Relaxation rate of the East model with a softened constraint

In equilibrium the sites of an infinite chain independently hold 0 or 1, with probabilities 4/5 and 1/5. Site i is redrawn at rate 1 if site i + 1 is 1, and at rate 1/100 otherwise. Bound the generator's gap Δ.

All bounds are rounded outwards (lower ones down, upper ones up). The percentage width comes from the printed bounds, as does the percentage after “at least”, which is rounded down.

Minus the generator is H = Σhᵢ, where hᵢ = g(1 − average over site i), and the rate g depends on the context, which is written with a dot for that site. Comparison with independent sites gives Δ ≥ 1/100.

On 2 free sites (in parentheses) between fixed ones, the nonzero blocks of H are
(00,01,10,11)0: [[2,−1,−1,0], [−4,104,0,−100], [−4,0,5,−1], [0,−400,−4,404]]/500, characteristic polynomial x(100x − 1)(12500x² − 12750x + 151), eigenvalues 0, 1/100, 0.0120, 1.01
(00,01,10,11)1: [[101,−100,−1,0], [−400,500,0,−100], [−4,0,104,−100], [0,−400,−400,800]]/500, characteristic polynomial x(x − 1)(500x² − 1005x + 109), eigenvalues 0, 0.115, 1, 1.89

On 3 free sites, the nonzero blocks of H are
(000,001,010,011,100,101,110,111)0: [[3,−1,−1,0,−1,0,0,0], [−4,105,0,−100,0,−1,0,0], [−4,0,105,−1,0,0,−100,0], [0,−400,−4,504,0,0,0,−100], [−4,0,0,0,6,−1,−1,0], [0,−4,0,0,−4,108,0,−100], [0,0,−400,0,−4,0,405,−1], [0,0,0,−400,0,−400,−4,804]]/500, eigenvalues 0, 1/100, 0.0120, 0.0138, 0.123, …
(000,001,010,011,100,101,110,111)1: [[102,−100,−1,0,−1,0,0,0], [−400,501,0,−100,0,−1,0,0], [−4,0,204,−100,0,0,−100,0], [0,−400,−400,900,0,0,0,−100], [−4,0,0,0,105,−100,−1,0], [0,−4,0,0,−400,504,0,−100], [0,0,−400,0,−4,0,504,−100], [0,0,0,−400,0,−400,−400,1200]]/500, eigenvalues 0, 0.0357, 0.115, 1, 101/100, …

Upper bounds. A test function Σₓe^(ikx)uₓ gives Δ ≤ f/S, its Dirichlet form over its variance, per site. Below, [w] is 1 where the string w occurs and 0 elsewhere. For u = [000000] at k = 0, f sums probability × rate × |change|² over one direction of each move that contributes: 00000(1→0)00000 0.0215 × 1/125 × 36; 00000(1→0)00001 0.00537 × 1/125 × 25; 00000(1→0)0001 0.00671 × 1/125 × 16; 00000(1→0)001 0.00839 × 1/125 × 9; 00000(1→0)01 0.0105 × 1/125 × 4; 00000(1→0)1 0.0131 × 4/5 × 1; 10000(1→0)00000 0.00537 × 1/125 × 25; 10000(1→0)00001 0.00134 × 1/125 × 16; 10000(1→0)0001 0.00168 × 1/125 × 9; 10000(1→0)001 0.00210 × 1/125 × 4; 10000(1→0)01 0.00262 × 1/125 × 1; 1000(1→0)00000 0.00671 × 1/125 × 16; 1000(1→0)00001 0.00168 × 1/125 × 9; 1000(1→0)0001 0.00210 × 1/125 × 4; 1000(1→0)001 0.00262 × 1/125 × 1; 100(1→0)00000 0.00839 × 1/125 × 9; 100(1→0)00001 0.00210 × 1/125 × 4; 100(1→0)0001 0.00262 × 1/125 × 1; 10(1→0)00000 0.0105 × 1/125 × 4; 10(1→0)00001 0.00262 × 1/125 × 1; 1(1→0)00000 0.0131 × 1/125 × 1. S is the Fourier sum of the covariances at all distances, and both come from unrounded values. The best few distinct bounds from each length of string, with k the best multiple of π/2 or π/3 for each u:
u | mean | covariance at distance 0, 1, … | k | S | f | Δ ≤
[0] | 4/5 | 4/25 | 0 | 4/25 | 104/3125 | 26/125
[00] | 16/25 | 144/625, 64/625 | 0 | 272/625 | 468/15625 | 0.0689
[10] | 4/25 | 84/625, −16/625 | π | 116/625 | 132/15625 | 33/725
[000] | 64/125 | 0.250, 0.147, 0.0655 | 0 | 2112/3125 | 10912/390625 | 31/750
[100] | 16/125 | 0.112, −256/15625, −256/15625 | π/2 | 0.1444 | 0.006932 | 0.0481
[0000] | 256/625 | 0.242, 0.160, 0.0944, 0.0419 | 0 | 0.834 | 0.0264 | 0.0317
[00000] | 1024/3125 | 0.220, 0.155, 0.102, 0.0604, … | 0 | 0.9090 | 0.02484 | 0.0274
[000000] | 0.262 | 0.193, 0.141, 0.0991, 0.0655, … | 0 | 0.916 | 0.0232 | 0.0254
Optimizing u on 2, 3, 7, 9 sites (2, 4, 64, 256 parameters, 0.4 s) gives Δ ≤ 0.0455, 0.0276, 0.01785, 0.01769.

Lower bounds. Let εₘ be the least nonzero level of m consecutive terms with the worst fixed boundary. Terms more than 1 apart commute, so their products are ≥ 0, and ‖h‖ ≤ 1. Squaring the block and adding its translates, as Knabe did, then gives Δ ≥ (mεₘ − 1)/(m − 1), which no length below makes positive. More flexibly, a semidefinite program makes Σᵢⱼhᵢhⱼ/(m − |i − j|) − γΣhᵢ/m + Y⊗1 − 1⊗Y ≥ 0 on the block, where Y acts on the excited states of m − 1 terms, within each class of strings that they connect. Over all translates Y cancels and only distant products are missing, so H² ≥ γH and Δ ≥ γ.
m | largest matrix | εₘ ≥ | that boundary | unknowns in Y | γ | seconds
2 | 4 | 1/100 | …0 | 2 | fails (≈ −0.64) | <0.01
3 | 8 | 1/100 | …0 | 12 | fails (≈ −0.036) | <0.01
4 | 16 | 1/100 | …0 | 56 | 0.00648 | 0.02
5 | 32 | 1/100 | …0 | 240 | 0.0151 | 0.05
6 | 64 | 1/100 | …0 | 992 | 0.01688 | 0.6
7 | 128 | 0.0099999 | …0 | 4032 | 0.01745 | 15
8 | 256 | 0.0099999 | …0 | – | not run | 0.09
9 | 512 | 0.0099999 | …0 | – | not run | 0.4

What mattered at m = 6. Each version of that inequality is limited by a worst block state (uncertified), whose products at distance 0, 1, … add up to about the best γ, in units of its energy. With Y = 0 it has ≈0, ≈0, ≈0, 42, 45, 13% of its energy on successive terms, whereas Y forces equal shares.
version | % of its energy in the leading contexts | products by distance | γ
Y = 0 | ·1: 68, ·0: 32 | 0.684, −0.906, 0.164, ≈0, ≈0, ≈0 | none
no products beyond distance 1 | ·1: 69, ·0: 31 | 0.690, −0.843 | none
full | ·0: 84, ·1: 16 | 0.1638, −0.1751, 0.0244, 0.0025, 0.0011, 0.0004 | 0.01688

So 0.01745 ≤ Δ ≤ 0.01769, a width of 1.4% of the upper bound. The level ε₉ ≤ 0.0100001, with ≈0, ≈0, ≈0, ≈0, ≈0, ≈0, ≈0, ≈0, 100% of its energy on successive terms, lies at least 42% below Δ: the ends put it inside the bulk gap.